Staging in an intercalation compound, with V₃, V₄, V₅, V₆ and μ

Each gallery of an infinite layered host is empty or full, n = 0 or 1, and full galleries must be at least 3 apart. The energy is the sum over i of w = V₃nᵢ₋₃nᵢ + V₄nᵢ₋₄nᵢ + V₅nᵢ₋₅nᵢ + V₆nᵢ₋₆nᵢ − μnᵢ. Bound the least energy per gallery, E₀, over all sequences, for (V₃, V₄, V₅, V₆, μ) = (5, 8, 2, 5, 5), (2, 1, −1, −1, 4) and (−9, 5, −6, 7, 6).

A sequence is a walk v → v′ on 13 states, the last six symbols, and w(x) is the cost of appending x, with × if that is forbidden. For any function u, u(v′) − u(v) telescopes, so E₀ ≥ min [w + u(v′) − u(v)] over all steps. Any cycle's mean cost is an upper bound, and the best u reaches the minimum mean cycle.

For (5, 8, 2, 5, 5), no step is cheaper than appending 1 to 000000, so E₀ ≥ −5. Let fₖ(v) = min [w + fₖ₋₁(v′)], with f₀ = 0, be the least cost of k steps from v.

v | w(0) | w(1) | f₁ | f₂ | f₃ | f₄ | f₅ | f₆
000000 | 0 | −5 | −5 | −5 | −5 | −5 | −5 | −8
000001 | 0 | × | 0 | 0 | 0 | 0 | −3 | −3
000010 | 0 | × | 0 | 0 | 0 | −3 | −3 | −5
000100 | 0 | 0 | 0 | 0 | −3 | −3 | −5 | −5
001000 | 0 | 3 | 0 | −3 | −3 | −5 | −5 | −5
001001 | 0 | × | 0 | 0 | 0 | 0 | −3 | −3
010000 | 0 | −3 | −3 | −3 | −5 | −5 | −5 | −6
010001 | 0 | × | 0 | 0 | 0 | 0 | −3 | −3
010010 | 0 | × | 0 | 0 | 0 | −3 | −3 | −5
100000 | 0 | 0 | 0 | −5 | −5 | −5 | −5 | −5
100001 | 0 | × | 0 | 0 | 0 | 0 | −3 | −3
100010 | 0 | × | 0 | 0 | 0 | −3 | −3 | −5
100100 | 0 | 5 | 0 | 0 | −3 | −3 | −5 | −5

Cutting the walk into free pieces of k steps gives E₀ ≥ min fₖ/k = −5, −5/2, −5/3, −5/4, −1, −4/3. Karp's algorithm finds the cycle (0000001), which gives E₀ ≤ −5/7, leaving gaps of 180%, 75%, 40%, 23%, 12%, 26%. Gaps are relative to the full range of the energy per gallery, from the minimum to the maximum mean cycle, 50/21. Take u = min [fₖ + (5/7)k] over k = 0 to 6. Then no excess Δ = w + u(v′) − u(v) + 5/7 is negative:

v | u | Δ(0) | Δ(1)
000000 | −30/7 | 5/7 | 0
000001 | 0 | 0 | ×
000010 | −5/7 | 0 | ×
000100 | −10/7 | 0 | 15/7
001000 | −15/7 | 0 | 41/7
001001 | 0 | 0 | ×
010000 | −20/7 | 0 | 4/7
010001 | 0 | 0 | ×
010010 | −5/7 | 0 | ×
100000 | −25/7 | 0 | 30/7
100001 | 0 | 0 | ×
100010 | −5/7 | 0 | ×
100100 | −10/7 | 0 | 50/7

Δ vanishes along 000001 → 000010 → 000100 → 001000 → 010000 → 100000 → 000000 → 000001, which repeats (0000001), which is stage 7, so E₀ = −μ/7 = −5/7. No other cycle ties. A cheapest fault, …(0000001) 000010000001 (0000001)…, pays 4/7 on 010000 → 100001. Now vary μ alone. As E₀ is concave, certificates at the crossings and limits (not shown) prove the whole table.

a ground state | E₀ | range
(0) | 0 | μ ≤ 0
(0000001) | −μ/7 | 0 ≤ μ ≤ 7
(00001) | (2 − μ)/5 | 7 ≤ μ ≤ 19/2
(00001001) | (7 − 2μ)/8 | 19/2 ≤ μ ≤ 55/2
(0001001) | (13 − 2μ)/7 | 55/2 ≤ μ ≤ 31
(001) | (10 − μ)/3 | μ ≥ 31

For (2, 1, −1, −1, 4), no step is cheaper than appending 1 to 010000, so E₀ ≥ −1 − 4 = −5.

v | w(0) | w(1) | f₁ | f₂ | f₃ | f₄
000000 | 0 | −4 | −4 | −4 | −4 | −6
000001 | 0 | × | 0 | 0 | −2 | −3
000010 | 0 | × | 0 | −2 | −3 | −5
000100 | 0 | −2 | −2 | −3 | −5 | −5
001000 | 0 | −3 | −3 | −5 | −5 | −5
001001 | 0 | × | 0 | 0 | −3 | −3
010000 | 0 | −5 | −5 | −5 | −5 | −7
010001 | 0 | × | 0 | 0 | −2 | −3
010010 | 0 | × | 0 | −3 | −3 | −5
100000 | 0 | −5 | −5 | −5 | −5 | −7
100001 | 0 | × | 0 | 0 | −2 | −3
100010 | 0 | × | 0 | −2 | −3 | −5
100100 | 0 | −3 | −3 | −3 | −5 | −6

So E₀ ≥ min fₖ/k = −5, −5/2, −5/3, −7/4. Karp's algorithm finds the cycle (001), which gives E₀ ≤ −1, leaving gaps of 400%, 150%, 67%, 75%. Gaps are relative to the full range, 1. Take u = min [fₖ + k] over k = 0 to 4. Then no excess Δ = w + u(v′) − u(v) + 1 is negative:

v | u | Δ(0) | Δ(1)
000000 | −3 | 1 | 0
000001 | 0 | 0 | ×
000010 | −1 | 0 | ×
000100 | −2 | 0 | 1
001000 | −3 | 0 | 1
001001 | 0 | 0 | ×
010000 | −4 | 1 | 0
010001 | 0 | 0 | ×
010010 | −1 | 0 | ×
100000 | −4 | 2 | 0
100001 | 0 | 0 | ×
100010 | −1 | 0 | ×
100100 | −2 | 0 | 0

Δ vanishes along 001001 → 010010 → 100100 → 001001, which repeats (001), which is stage 3, so E₀ = (V₃ + V₆ − μ)/3 = −1. The only other such cycle, (00001), shares no state with it, so there is no residual entropy. Now vary μ alone.

a ground state | E₀ | range
(0) | 0 | μ ≤ −1
(00001) | (−1 − μ)/5 | −1 ≤ μ ≤ 4
(001) | (1 − μ)/3 | μ ≥ 4

For (−9, 5, −6, 7, 6), no step is cheaper than appending 1 to 000100, so E₀ ≥ −9 − 6 = −15.

v | w(0) | w(1) | f₁ | f₂ | f₃ | f₄ | f₅ | f₆ | f₇
000000 | 0 | −6 | −6 | −6 | −6 | −21 | −21 | −21 | −29
000001 | 0 | × | 0 | 0 | −15 | −15 | −15 | −23 | −23
000010 | 0 | × | 0 | −15 | −15 | −15 | −23 | −23 | −27
000100 | 0 | −15 | −15 | −15 | −15 | −23 | −23 | −27 | −31
001000 | 0 | −1 | −1 | −12 | −12 | −16 | −27 | −27 | −27
001001 | 0 | × | 0 | 0 | −8 | −8 | −12 | −16 | −16
010000 | 0 | −12 | −12 | −12 | −12 | −27 | −27 | −27 | −35
010001 | 0 | × | 0 | 0 | −15 | −15 | −15 | −23 | −23
010010 | 0 | × | 0 | −8 | −8 | −12 | −16 | −16 | −27
100000 | 0 | 1 | 0 | −6 | −6 | −14 | −21 | −21 | −22
100001 | 0 | × | 0 | 0 | −15 | −15 | −15 | −23 | −23
100010 | 0 | × | 0 | −15 | −15 | −15 | −23 | −23 | −27
100100 | 0 | −8 | −8 | −8 | −12 | −16 | −16 | −27 | −27

So E₀ ≥ min fₖ/k = −15, −15/2, −5, −27/4, −27/5, −9/2, −5. Karp's algorithm finds the cycle (00001001), which gives E₀ ≤ −27/8, leaving gaps of 328%, 116%, 46%, 95%, 57%, 32%, 46%. Gaps are relative to the full range, 85/24. Take u = min [fₖ + (27/8)k] over k = 0 to 7. Then no excess Δ = w + u(v′) − u(v) + 27/8 is negative:

v | u | Δ(0) | Δ(1)
000000 | −15/2 | 27/8 | 0
000001 | −39/8 | 0 | ×
000010 | −33/4 | 0 | ×
000100 | −93/8 | 39/8 | 0
001000 | −81/8 | 0 | 61/8
001001 | 0 | 0 | ×
010000 | −27/2 | 51/4 | 0
010001 | −39/8 | 0 | ×
010010 | −27/8 | 0 | ×
100000 | −33/8 | 0 | 29/8
100001 | −39/8 | 0 | ×
100010 | −33/4 | 0 | ×
100100 | −27/4 | 0 | 17/8

Δ vanishes along 001001 → 010010 → 100100 → 001000 → 010000 → 100001 → 000010 → 000100 → 001001, which repeats (00001001), with spacings 5 and 3, so E₀ = (V₃ + V₅ − 2μ)/8 = −27/8. No other cycle ties. A cheapest fault, …(00001001) 001 (00001001)…, pays 17/8 on 100100 → 001001. Now vary μ alone.

a ground state | E₀ | range
(0) | 0 | μ ≤ −15/2
(00001001) | (−15 − 2μ)/8 | −15/2 ≤ μ ≤ 29/2
(001) | (−2 − μ)/3 | μ ≥ 29/2